A one-dimensional mixture of four Bose gases and one Fermi gas with contact repulsion

Spinless particles fill an infinite line, with ħ = 1, total density 1 and pair potentials λc δ(x − x′). We bound the ground-state energy per particle, E, at λ = 0.05, 0.1, 1 and 2.

Species | Density | Mass | c with A | c with B | c with C | c with D | c with E
A (boson) | 0.3 | 1 | 4 | 2 | 4 | 0 | 6
B (boson) | 0.2 | 2 | 2 | 4 | 4 | 2 | 3
C (boson) | 0.1 | 2 | 4 | 4 | 2 | 1 | 0
D (boson) | 0.1 | 0.5 | 0 | 2 | 1 | 6 | 1
E (fermion) | 0.3 | 1 | 6 | 3 | 0 | 1 | –

Bounds on E and e(γ) are rounded outwards (lower ones down, upper ones up). Gaps come from the printed numbers.

A Lieb–Liniger gas of density n, inverse mass μ and coupling g has the energy density μn³e(γ)/2, with γ = g/(μn). Here e rises from γ at weak coupling to π²/3, and is enclosed from its integral equation, at the unrounded γ. The lowest state of any symmetry is bosonic, so this is a lower bound for any set of species that share μ and g. Split H into such pieces, where the μ's of those that hold a species add to at most its 1/mass, and the g's of those that hold a pair to at most its λc. The pieces' energies add to a lower bound. Like fermions never meet, so their coupling counts as ∞.

λ | Piece | n | μ | g | γ | e(γ) ≥ | Energy
0.05 | ABE | 0.8 | 0.11 | 0.1 | 1.14 | 0.7041 | 0.01983
0.05 | BCD | 0.4 | 0.35 | 0.05 | 0.357 | 0.2747 | 0.00308
0.05 | BDE | 0.6 | 0.036 | 0.05 | 2.31 | 1.154 | 0.00449
0.05 | AC | 0.4 | 0.085 | 0.0077 | 0.226 | 0.1840 | 0.00050
0.05 | AE | 0.6 | 0.066 | 0.0923 | 2.33 | 1.159 | 0.00826
0.05 | C | 0.1 | 0.065 | 0.0423 | 6.51 | 1.984 | 0.00006
0.05 | D | 0.1 | 1.614 | 0.2 | 1.24 | 0.7509 | 0.00061
0.05 | E | 0.3 | 0.788 | ∞ | ∞ | 3.289 | 0.03499
So E ≥ 0.0718. Unused coupling: AC 0.1923, AE 0.1077, BC 0.15.
0.1 | ABE | 0.8 | 0.2 | 0.2 | 1.25 | 0.7557 | 0.0387
0.1 | BCD | 0.4 | 0.23 | 0.1 | 1.09 | 0.6809 | 0.0050
0.1 | BDE | 0.6 | 0.067 | 0.1 | 2.49 | 1.207 | 0.0087
0.1 | AC | 0.4 | 0.14 | 0.012 | 0.214 | 0.1751 | 0.0008
0.1 | AE | 0.6 | 0.13 | 0.188 | 2.41 | 1.184 | 0.0166
0.1 | C | 0.1 | 0.13 | 0.088 | 6.77 | 2.015 | 0.0001
0.1 | D | 0.1 | 1.703 | 0.4 | 2.35 | 1.165 | 0.0010
0.1 | E | 0.3 | 0.603 | ∞ | ∞ | 3.289 | 0.0268
So E ≥ 0.097. Unused coupling: AC 0.388, AE 0.212, BC 0.3.
1 | ABE | 0.8 | 0.44 | 2 | 5.68 | 1.874 | 0.2111
1 | BDE | 0.6 | 0.06 | 1 | 27.8 | 2.865 | 0.0186
1 | AC | 0.4 | 0.061 | 0.065 | 2.66 | 1.259 | 0.0025
1 | AE | 0.6 | 0.499 | 1.935 | 6.46 | 1.978 | 0.1066
1 | CD | 0.2 | 0.439 | 1 | 11.4 | 2.400 | 0.0042
1 | D | 0.1 | 1.501 | 4 | 26.6 | 2.849 | 0.0021
1 | E | 0.3 | 0.001 | ∞ | ∞ | 3.289 | 0.00004
So E ≥ 0.345. Unused coupling: AC 3.935, AE 2.065, BB 1, BC 4, BD 1, CC 0.935.
2 | ABE | 0.8 | 0.5 | 4 | 10.0 | 2.310 | 0.2957
2 | AE | 0.6 | 0.5 | 4 | 13.3 | 2.501 | 0.1351
2 | CD | 0.2 | 0.5 | 2 | 20.0 | 2.724 | 0.0054
2 | D | 0.1 | 1.5 | 10 | 66.7 | 3.101 | 0.0023
So E ≥ 0.438. Unused coupling: AC 8, AE 4, BB 4, BC 8, BD 4, BE 2, CC 2, DE 2.

From above, a group of species shares one Lieb–Liniger wavefunction, with μ averaged over its particles and g over its pairs. Groups that overlap are independent, and add the mean field λc n n′ for each two of their species. Separate domains divide the line; n is then the density inside one, and its energy is weighted by its share.

λ | Group | Domain (share) | n | μ | g | γ | e(γ) ≤ | Energy
0.05 | ABC | 1 (1) | 0.6 | 0.75 | 59/360 | 0.364 | 0.2795 | 0.02264
0.05 | D | 1 (1) | 0.1 | 2 | 0.3 | 1.50 | 0.8624 | 0.00086
0.05 | E | 1 (1) | 0.3 | 1 | ∞ | ∞ | 3.290 | 0.04442
Mean field adds 0.04000, so E ≤ 0.1080.
0.1 | ABC | 1 (1) | 0.6 | 0.75 | 59/180 | 0.728 | 0.4985 | 0.0404
0.1 | D | 1 (1) | 0.1 | 2 | 0.6 | 3.00 | 1.353 | 0.0014
0.1 | E | 1 (1) | 0.3 | 1 | ∞ | ∞ | 3.290 | 0.0444
Mean field adds 0.0800, so E ≤ 0.167.
1 | A | 1 (0.35) | 6/7 | 1 | 4 | 4.67 | 1.712 | 0.1887
1 | D | 1 (0.35) | 2/7 | 2 | 6 | 10.5 | 2.345 | 0.0191
1 | B | 2 (0.19) | 20/19 | 0.5 | 4 | 7.60 | 2.107 | 0.1167
1 | C | 3 (0.46) | 5/23 | 0.5 | 2 | 18.4 | 2.683 | 0.0032
1 | E | 3 (0.46) | 15/23 | 1 | ∞ | ∞ | 3.290 | 0.2099
So E ≤ 0.538.
2 | A | 1 (0.37) | 30/37 | 1 | 8 | 9.87 | 2.302 | 0.2270
2 | D | 1 (0.37) | 10/37 | 2 | 12 | 22.2 | 2.773 | 0.0203
2 | B | 2 (0.2) | 1 | 0.5 | 8 | 16.0 | 2.609 | 0.1305
2 | C | 3 (0.43) | 10/43 | 0.5 | 4 | 34.4 | 2.940 | 0.0040
2 | E | 3 (0.43) | 30/43 | 1 | ∞ | ∞ | 3.290 | 0.2402
So E ≤ 0.622.

Method | λ = 0.05 | λ = 0.1 | λ = 1 | λ = 2
E ≥, pieces of one species (0.04 s per λ) | 0.0539 | 0.060 | 0.087 | 0.093
E ≥, pieces of up to two species (0.1 s) | 0.0641 | 0.081 | 0.247 | 0.299
E ≥, pieces of up to three species (0.2 s) | 0.0718 | 0.097 | 0.345 | 0.438
E ≥, pieces of up to four species (0.2 s) | 0.0718 | 0.097 | 0.345 | 0.438
E ≥, pieces of up to five species (0.2 s) | 0.0718 | 0.097 | 0.345 | 0.438
E ≤, all independent | 0.1100 | 0.173 | 1.208 | 2.334
E ≤, one group | 1.5627 | 1.563 | 1.563 | 1.563
E ≤, all apart | 0.2233 | 0.314 | 0.908 | 1.115
E ≤, best grouping | 0.1080 | 0.167 | 0.538 | 0.622
best gap/upper bound | 34% | 42% | 36% | 30%